Weighted cluster bounds for the infinite-U Hubbard model on the rectangular lattice at n = 1/2

Spin-½ electrons move on an infinite two-dimensional lattice, and the operators c are projected so that no site is doubly occupied. The bond vectors, in the lattice basis, are of two types:
  α (chains): (1,0), with t = 1
  β (between chains): (0,1), with t = 0.3
Each site has four bonds.

  H = −Σ_bonds t T_ij,

with T_ij = Σ_σ (c†_iσ c_jσ + h.c.) and n_i = n_i↑ + n_i↓. There are n = 1/2 electrons per site, and e is the ground-state energy per site. How well do clusters of 2 to 10 sites bound e from below?

Bounds are rounded outwards (lower ones down, upper ones up). Unless stated otherwise, gaps and percentages come from the printed numbers.

Single bonds. First write H as a sum of two-site operators h.
  α, 1 per cell: h = −T_12. With N = 0 to 2 electrons the lowest levels are 0, −1 and 0.
  β, 1 per cell: h = −0.3 T_12. The levels are 0, −0.3 and 0.
The minima add, so e ≥ −1 − 0.3 = −1.3000.

Upper bounds come from trial states. Uncorrelated sites, filled at random, have energy 0. A Fermi sea with one fixed spin direction on each site (a net spin of 0.25 per site) gives e ≤ −0.6509. Separate strips holding 3/4 of the bonds, in matrix-product states of bond dimension 120, give e ≤ −0.6530. A gap is the distance from a lower bound to −0.6530, relative to the energy 0.6530 gained over the uncorrelated sites.

Anderson's clusters. Averaging a ground state over the lattice's symmetries keeps its energy and gives equivalent terms equal means. So if a cluster operator h has the same total coefficient, for each type of term, as one cell of H − μ Σ n_i, then e − 0.5μ = ⟨h⟩, which is at least the lowest level λ of h over all sectors of particle number and Sᶻ. Each bound has its own best μ, and a cluster's means refer to a mixture of the lowest states of h with the right density. The table gives the lower bound on e when each total is shared equally, and when the shares are optimized. Sites are named by position, so 10 is the site at (1,0).
row | sites | shape | bonds | largest sector | equal weights | optimized | gap | seconds
(a) | 00 01 10 | path | 1α 1β | 6 | −1.0441 | −1.0441 | 60% | <0.1
(b) | 00 01 10 11 | 4-ring | 2α 2β | 12 | −1.0441 | −1.0441 | 60% | <0.1
(c) | 01 10 11 21 | star | 2α 1β | 12 | −0.8729 | −0.8729 | 34% | <0.1
(d) | 00 01 10 11 20 | 4-ring, one dangling site | 3α 2β | 30 | −0.8678 | −0.8264 | 27% | <0.1
(e) | 01 10 11 12 21 | star | 2α 2β | 30 | −0.8213 | −0.8208 | 26% | <0.1
(f) | 00 01 10 11 20 21 | two 4-rings | 4α 3β | 90 | −0.8072 | −0.7791 | 19% | 0.1
(g) | 01 02 10 11 12 21 | 4-ring, two dangling sites | 3α 3β | 90 | −0.8721 | −0.8096 | 24% | 0.2
(h) | 00 01 10 11 20 21 30 | two 4-rings, one dangling site | 5α 3β | 210 | −0.7921 | −0.7694 | 18% | 0.3
(i) | 00 01 02 10 11 12 21 | two 4-rings, one dangling site | 4α 4β | 210 | −0.8889 | −0.7958 | 22% | 0.3
(j) | 00 01 10 11 20 21 30 31 | three 4-rings | 6α 4β | 560 | −0.8044 | −0.7666 | 17% | 0.3
(k) | 01 10 11 12 20 21 22 31 | two 4-rings, two dangling sites | 5α 4β | 560 | −0.8788 | −0.7633 | 17% | 0.4
(l) | 00 01 10 11 20 21 30 31 40 | three 4-rings, one dangling site | 7α 4β | 1680 | −0.7740 | −0.7478 | 15% | 3
(m) | 01 02 10 11 12 20 21 22 31 | three 4-rings, one dangling site | 6α 5β | 1680 | −0.8145 | −0.7539 | 15% | 3
(n) | 00 01 10 11 20 21 30 31 40 41 | four 4-rings | 8α 5β | 4200 | −0.7590 | −0.7324 | 12% | 3
(o) | 01 02 10 11 12 13 20 21 22 31 | three 4-rings, two dangling sites | 6α 6β | 4200 | −0.8232 | −0.7535 | 15% | 24
With equal weights (g), (i), (j), (k), (m) and (o) each lose to some smaller cluster. Optimized, (l) with 9 sites beats every equal-weight row. At equal size, optimized (c) beats (b), (e) beats (d) and (k) beats (j) despite having fewer bonds.

Number the sites as listed, from 1. Row (d) has bonds α 13 24 35, β 12 34. Its optimized weights, at μ = 0.12, round to
  h = −0.47 T_13 − 0.09 T_24 − 0.44 T_35 − 0.07 T_12 − 0.23 T_34 − 0.03 n_1 − 0.03 n_2 − 0.02 n_3 − 0.03 n_4 − 0.01 n_5.
With 0, 1, 2, … electrons the lowest levels are about 0.00, −0.71, −0.886, −0.887, −0.79, −0.12. The proved minimum gives e ≥ −0.8869 + 0.12 × 0.5 = −0.8269. A separate certificate, not shown, has less rounded coefficients, and its own minimum over all particle numbers gives −0.8264.

Row (e) has bonds α 13 35, β 23 34. Its optimized weights, at μ = 0.173, round to
  h = −(T_13 + T_35)/2 − 0.3(T_23 + T_34)/2 − 0.086(n_1 + n_5)/2 − 0.047(n_2 + n_4)/2 − 0.04 n_3.
The levels are about 0.00, −0.78, −0.907, −0.907, −0.871, −0.17. The proved minimum gives e ≥ −0.9074 + 0.173 × 0.5 = −0.8209. A separate certificate with less rounded coefficients gives −0.8208.

Row (f) has bonds α 13 24 35 46, β 12 34 56. Its optimized weights, at μ = 0.14, round to
  h = −(T_13 + T_24 + T_35 + T_46)/4 − 0.08(T_12 + T_56)/2 − 0.22 T_34 − 0.08(n_1 + n_2 + n_5 + n_6)/4 − 0.06(n_3 + n_4)/2.
The levels are about 0.00, −0.52, −0.823, −0.850, −0.849, −0.61, −0.14. The proved minimum gives e ≥ −0.8498 + 0.14 × 0.5 = −0.7798. A separate certificate with less rounded coefficients gives −0.7791.

Row (l) has bonds α 13 24 35 46 57 68 79, β 12 34 56 78. In its certificate, at μ = 0.11, h is the sum over rows of the coefficient times the average of the operators.
operators | equal share | mean at equal shares (uncertified) | optimized coefficient, rounded
T_ij on α bonds, total −1:
  T_13 | 1/7 | 0.74 | −0.11
  T_24 | 1/7 | 0.78 | −0.08
  T_35 | 1/7 | 0.52 | −0.24
  T_46 | 1/7 | 0.44 | −0.16
  T_57 | 1/7 | 0.56 | −0.22
  T_68 | 1/7 | 0.79 | −0.1
  T_79 | 1/7 | 0.75 | −0.09
T_ij on β bonds, total −0.3:
  T_12 | 1/4 | 0.46 | −0.02
  T_34 | 1/4 | 0.39 | −0.11
  T_56 | 1/4 | 0.39 | −0.11
  T_78 | 1/4 | 0.36 | −0.06
n_i, total −0.11:
  n_1 | 1/9 | 0.50 | 0
  n_2 | 1/9 | 0.50 | −0.01
  n_3 | 1/9 | 0.49 | −0.02
  n_4 | 1/9 | 0.49 | −0.02
  n_5 | 1/9 | 0.50 | −0.02
  n_6 | 1/9 | 0.49 | −0.02
  n_7 | 1/9 | 0.50 | −0.01
  n_8 | 1/9 | 0.50 | −0.01
  n_9 | 1/9 | 0.53 | 0
The levels are about 0.00, −0.41, −0.65, −0.75, −0.803, −0.803, −0.765, −0.67, −0.48, −0.11. The proved minimum gives e ≥ −0.8035 + 0.11 × 0.5 = −0.7485. A separate certificate with less rounded coefficients gives −0.7478. Equal weights let ⟨T_68⟩ exceed ⟨T_46⟩ by 0.35, and the optimum brings both to about 0.63.

Reweighting (l) gains 0.0262, or 22% of its gap at equal weights. By the unrounded bounds of separate runs, reweighting only T_ij gives 98% of that gain and only n_i gives 1%.

The gap 0.0948 of (l) splits among the terms of H by the difference of their uncertified means:
term | coefficient per site | mean in the bound | in the best trial state | part of the gap
T_ij on α bonds | −1 | 0.627 | 0.619 | 0.008
T_ij on β bonds | −0.3 | 0.404 | 0.113 | 0.087

Result: −0.7324 ≤ e ≤ −0.6530, a gap of 12%. The lower bound comes from row (n), by a separate certificate that is not shown.